Confining the equilibrium size of ¹Σg⁺ in two electrons on charges 1/2, 3/4 and 1/2 (line)

Two electrons move in the continuum around fixed point charges: X(1), X(2) and X(3) lie on a line in that order, with spacing R. In atomic units Ĥ = h₁ + h₂ + 1/r₁₂ + C/R, with h = −∇²/2 − (1/2)/r_X(1) − (3/4)/r_X(2) − (1/2)/r_X(3). Here C/R is the centres' exact repulsion, so C is 2·(3/8)/1 + (1/4)/2 = 0.875. The point group is D∞h, of whose rotations about the z axis only multiples of 45° are used to sort the states. E(R) is the lowest level in ¹Σg⁺ (totally symmetric). Where is its minimum, with the shape held fixed?

Bounds are rounded outwards (lower ones down, upper ones up), and each chord's constant term comes from its rounded slope. Gaps and percentages come from the printed numbers, and the gaps are rounded up.

At each size, h is replaced by certified lower bounds on its levels, and 1/r₁₂ by the smaller (Q r₁₂ Q)⁻¹ on a set Q of orbital pairs. That is Bazley's lower bound on E, and it also gives a ρ below the next level. A normalized ψ of K correlated Gaussians gives the upper bound λ, with residual r = (Ĥ − λ)ψ. For a shift c that makes Ĥ + c positive, (Ĥ − E)(Ĥ − ρ)/(Ĥ + c) ≥ 0. This weighted form of Temple's inequality puts E within the gap μ(ρ + c)/(ρ − λ) of λ, for a certified μ ≥ ⟨r|(Ĥ + c)⁻¹|r⟩, rounded up far enough to cover the rounding of λ. An uncertified scan with a small basis locates the well and guides the choice of sizes. At R = 1.65, where ρ = −0.421 and c = 2.1:

K | λ | weighted gap
8 | −0.6187 | 0.00595·1.679/0.1977 ≤ 0.0506
16 | −0.62095 | 0.000981·1.679/0.19995 ≤ 0.00824
32 | −0.62128 | 0.000129·1.679/0.20028 ≤ 0.00109
64 | −0.6213326 | 1.07×10⁻⁵·1.679/0.2003326 ≤ 0.0000897
128 | −0.62133620 | 6.79×10⁻⁷·1.679/0.20033620 ≤ 0.00000570
256 | −0.62133639 | 1.23×10⁻⁷·1.679/0.20033639 ≤ 0.00000104

The well's lowest upper bound is U = −0.62133639, at R = 1.65. Other sizes, each with its own c, can do with fewer Gaussians where they lie well above that:

R | Bazley | ρ | K | λ | weighted gap | best lower bound L | seconds
0.6 | −0.2340 | 0.117 | 8 | −0.2108 | 0.00566·2.999/0.3278 ≤ 0.0518 | −0.2340 | 4.4
1.2 | −0.6074 | −0.348 | 32 | −0.593167 | 0.000108·1.973/0.245167 ≤ 0.000870 | −0.594037 | 5.9
1.5 | −0.6312 | −0.406 | 64 | −0.6190970 | 9.92×10⁻⁶·1.761/0.2130970 ≤ 0.0000820 | −0.6191790 | 8.3
1.605 | −0.6326 | −0.417 | 128 | −0.62115160 | 7.47×10⁻⁷·1.708/0.20415160 ≤ 0.00000625 | −0.62115785 | 18
1.637 | −0.6327 | −0.420 | 256 | −0.621320466 | 1.17×10⁻⁷·1.696/0.201320466 ≤ 0.000000986 | −0.621321452 | 59
1.646 | −0.6328 | −0.421 | 256 | −0.621334611 | 1.02×10⁻⁷·1.678/0.200334611 ≤ 0.000000855 | −0.621335466 | 51
1.65 | −0.6326 | −0.421 | 256 | −0.62133639 | 1.23×10⁻⁷·1.679/0.20033639 ≤ 0.00000104 | −0.62133743 | 57
1.655 | −0.6325 | −0.422 | 256 | −0.621334820 | 1.05×10⁻⁷·1.68/0.199334820 ≤ 0.000000885 | −0.621335705 | 65
1.663 | −0.6322 | −0.422 | 256 | −0.621323599 | 1.07×10⁻⁷·1.682/0.199323599 ≤ 0.000000903 | −0.621324502 | 56
1.695 | −0.6318 | −0.425 | 128 | −0.62117596 | 8.44×10⁻⁷·1.669/0.19617596 ≤ 0.00000719 | −0.62118315 | 16
1.8 | −0.6299 | −0.432 | 64 | −0.6196823 | 1.11×10⁻⁵·1.612/0.1876823 ≤ 0.0000954 | −0.6197777 | 6.7
2.2 | −0.6142 | −0.448 | 32 | −0.60515 | 0.000152·1.485/0.15715 ≤ 0.00144 | −0.60659 | 6.6
4 | −0.5202 | −0.441 | 8 | −0.5130 | 0.00559·1.311/0.0720 ≤ 0.1018 | −0.5202 | 5.0
8.5 | −0.4261 | −0.403 | 8 | −0.4231 | 0.00442·1.365/0.0201 ≤ 0.3002 | −0.4261 | 4.8
18 | −0.4138 | −0.373 | 8 | −0.4119 | 0.00251·1.429/0.0389 ≤ 0.0923 | −0.4138 | 5.2
38 | −0.4098 | −0.370 | 8 | −0.4082 | 0.00250·1.477/0.0382 ≤ 0.0967 | −0.4098 | 11

Scaling lengths by R turns R²Ĥ into a kinetic energy plus R times a fixed potential, so R²E is concave and lies above its chords. Between sizes a and b, R²(E − U) is therefore at least its own chord less |U|(R − a)(b − R). Give each size with L > U the reach w = R√((L − U)/|U|), rounded down. By Cauchy–Schwarz, E stays above U between two sizes whose reaches add up to more than the step between them:

R | L − U | w | w + next w, against the step
0.6 | 0.38733639 | 0.473 | 0.724 > 0.6
1.2 | 0.02729939 | 0.251 | 0.3393 > 0.3
1.5 | 0.00215739 | 0.0883 | 0.1155 > 0.105
1.605 | 0.00017854 | 0.0272 | 0.03522 > 0.032
1.637 | 0.000014938 | 0.00802 | 0.01002 > 0.009
1.646 | 0.000000924 | 0.002 | —
1.65 | −0.00000104 | no reach | —
1.655 | 0.000000685 | 0.00173 | 0.009 > 0.008
1.663 | 0.000011888 | 0.00727 | 0.03387 > 0.032
1.695 | 0.00015324 | 0.0266 | 0.1167 > 0.105
1.8 | 0.00155869 | 0.0901 | 0.4281 > 0.4
2.2 | 0.01474639 | 0.338 | 1.948 > 1.8
4 | 0.10113639 | 1.61 | 6.37 > 4.5
8.5 | 0.19523639 | 4.76 | 15.16 > 9.5
18 | 0.20753639 | 10.4 | 32.5 > 20
38 | 0.21153639 | 22.1 | —

For small R, uniting the centres and dropping the electrons' repulsion (1s², charge 7/4) gives E ≥ −3.0625 + 0.875/R, which is at least −0.15 up to R = 0.3. Its reach there is 0.261, and 0.734 > 0.3 joins it to R = 0.6. For large R, the lowest level of h is above −0.3076 at R = 38 and never falls on stretching (Lieb and Simon), so from there on E ≥ −0.6152 > U. Over all R, then, E is lowest between R = 1.646 and 1.655 (±0.27%). The chords there, rounded down to R²E ≥ 1.68968528 − 2.04925845R and 1.69515800 − 2.05257525R, keep E above −0.6213377 and −0.6213382, so that minimum is in [−0.6213382, −0.62133639]. The minimum is between 0.21508639 and 0.2150882 below separated centres with one 1s electron on a charge 3/4 and one 1s electron on a charge 1/2 (−9/32 − 1/8 = −0.40625), a depth known to ±0.00042%. Other ways of breaking up, or of changing shape, may lie lower. Bazley's bounds alone first exceed U at R = 1.2 and 2.2, going outwards.